A lower bound from overlapping impurity models for a 12-site piece of the triangular lattice in the Hubbard model

The sites, with one orbital each, lie on a triangular grid:

 1   2
   3   4       5
     6   7   8   9
      10  11
    12

The 19 nearest-neighbour bonds are 1–2–3–4, 6–7–8–9, 10–11, 1–3, 2–4, 3–6, 4–6, 4–7, 5–8, 5–9, 6–10, 7–10, 7–11, 8–11 and 10–12. The Hamiltonian is H = −t Σ hᵢⱼ + U Σ nᵢ↑nᵢ↓, where hᵢⱼ = Σσ (c†ᵢσ cⱼσ + h.c.) hops along a bond. Here t = −1 and U = 3, so energies are in units of |t|.

We bound E₀, the lowest energy of this finite lattice model with 13 electrons, by writing H as small impurity models plus free electrons.

Bounds are rounded outwards (lower ones down, upper ones up). Gaps and their percentages come from the printed numbers.

The one-electron levels are −2.168, −1.959, −1.565, −1 (three times), −0.380, 0.411, 0.628, 1.785, 2.575 and 3.672, so 13 free electrons leave an open shell, with one in the orbital at −0.380. The best determinant found gives −7.383 and a Lanczos vector of spin 1/2 over 731,808 determinants gives E₀ ≤ −8.722. The difference, 1.339, serves as the correlation energy.

Let P be the spin-summed density matrix of free electrons at a temperature τ. For τ = 1, the best of seven tried for single sites, the chemical potential is 0.07 and the occupations, each rounded from its full value, are 1.81, 1.77, 1.67, 1.49 (×3), 1.22, 0.83, 0.73, 0.30, 0.15 and 0.05. In P, site i is tied to just one other orbital, its bath fᵢ ∝ Σ Pᵢⱼcⱼ over j ≠ i. Since 3n↑n↓ = 1.5(n − 1)² + 1.5(n − 1), we take from H, for each site, the two-orbital piece 1.5(nᵢ − 1)² − vΣσ(c†ᵢσfᵢσ + h.c.) + a(nᵢ − 1) + b(Σσ f†ᵢσfᵢσ − 1), with fᵢ normalized. What remains has no interaction, and the lowest energies of all the parts add up to a lower bound, although the fᵢ overlap. A piece's lowest energy is taken over all electron numbers. Below, fᵢ is row i of 100P, rounded and without its smallest entries, for the first of the equivalent sites; v, a and b are tuned; and the slack is the piece's mean in the symmetry-averaged trial state less its bound.

sites | fᵢ ∝ | v | a | b | energy ≥ | slack
1 | −38c₂ − 36c₃ + 5c₆ + 5c₇ + 4c₄ − 2c₁₁ | 0.49 | 0.12 | 0.36 | −0.4898 | 0.118
2 | −38c₁ − 35c₃ − 32c₄ + 5c₆ + 5c₁₀ + 3c₇ | 0.52 | 0.05 | 0.41 | −0.5457 | 0.159
3 | −36c₁ − 35c₂ − 32c₄ − 31c₆ + 5c₁₁ + 4c₇ + 3c₈ + 3c₁₀ | 0.64 | −0.03 | 0.6 | −0.7786 | 0.139
4 | −33c₆ − 32c₂ − 32c₃ − 30c₇ + 5c₁₁ + 4c₁ + 4c₁₀ + 4c₁₂ | 0.58 | 0.15 | 0.48 | −0.6484 | 0.174
5, 9 | −42c₉ − 37c₈ + 3c₇ + 3c₁₀ + 3c₁₁ | 0.53 | −0.16 | 0.43 | −0.5857 | 0.071
6 | −33c₄ − 31c₃ − 31c₇ − 31c₁₀ + 5c₁ + 5c₂ + 5c₈ + 5c₁₁ | 0.58 | 0.14 | 0.47 | −0.6432 | 0.166
7 | −34c₁₁ − 31c₆ − 31c₈ − 30c₄ − 30c₁₀ + 5c₁ + 4c₃ + 3c₂ + 3c₅ + 3c₉ + 3c₁₂ | 0.72 | −0.09 | 0.61 | −0.9304 | 0.137
8 | −37c₅ − 37c₉ − 35c₁₁ − 31c₇ + 5c₆ + 4c₁₂ + 3c₃ + 3c₁₀ | 0.64 | −0.06 | 0.61 | −0.7847 | 0.131
10 | −40c₁₂ − 33c₁₁ − 31c₆ − 30c₇ + 5c₂ + 4c₄ + 3c₃ + 3c₅ + 3c₈ + 3c₉ | 0.54 | 0.16 | 0.42 | −0.5725 | 0.117
11 | −35c₈ − 34c₇ − 33c₁₀ + 5c₃ + 5c₄ + 5c₆ + 3c₅ + 3c₉ − 2c₁ | 0.58 | 0.07 | 0.49 | −0.6517 | 0.123
12 | −40c₁₀ + 4c₄ + 4c₈ + 3c₇ | 0.37 | 0.29 | 0.1 | −0.3066 | 0.088

The 12 pieces add up to at least −7.523. H's one-body matrix less theirs has eigenvalues e = −1.5402, −1.2905, −0.9694, −0.5304, −0.4655, −0.2881, −0.2880, −0.2825, −0.2802, −0.2470, −0.1026 and 0.3945, and the remainder is Σ e(n − 1) over those orbitals, plus (U/2)(13 − 12) = 1.5. With 13 electrons Σ e(n − 1) is at least −4.567, so E₀ ≥ 1.5 − 4.567 − 7.523 = −10.59. The 12 pieces' slacks add up to 1.494, which is 80% of the 1.868 between this and the upper bound.

With P unrounded, τ sets how far the baths reach. A piece can also be a bond with its baths (orthogonalized to it and each other), any one-body terms and tuned shares of U. Each bound is found and verified in about 0.2 s for sites and 1.7 s for bonds, and gaps are shares of the correlation energy.

τ | neighbours' share of Σ Pᵢⱼ², i ≠ j | E₀ ≥ from 12 sites | gap | E₀ ≥ from 19 bonds | gap
0.1 | 85% | −11.006 | 171% | −9.660 | 70%
0.2 | 86% | −10.929 | 165% | −9.656 | 70%
0.3 | 88% | −10.820 | 157% | −9.648 | 69%
0.5 | 93% | −10.640 | 143% | −9.619 | 67%
0.7 | 96% | −10.590 | 140% | −9.583 | 64%
1 | 98% | −10.572 | 138% | −9.564 | 63%
2 | 99.8% | −10.674 | 146% | −9.641 | 69%

Without baths, the bounds and gaps are −14.680 (445%) for sites, −13.183 (333%) for bonds and −11.351 (196%) for triples. At best, −9.564 ≤ E₀ ≤ −8.722. At other U, the best of those temperatures give:

U | best determinant | E₀ ≤ | τ | E₀ ≥ from sites | gap | τ | E₀ ≥ from bonds | gap
0.5 | −15.9934 | −16.0334 | 0.3 | −16.2982 | 662% | 0.1 | −16.0931 | 149%
1 | −14.231 | −14.393 | 0.3 | −14.933 | 333% | 0.1 | −14.562 | 104%
2 | −10.740 | −11.383 | 0.5 | −12.603 | 190% | 0.1 | −11.887 | 78%
4 | −4.746 | −6.390 | 1 | −8.804 | 147% | 1 | −7.532 | 69%
8 | 2.399 | 0.600 | 2 | −3.064 | 204% | 2 | −1.143 | 97%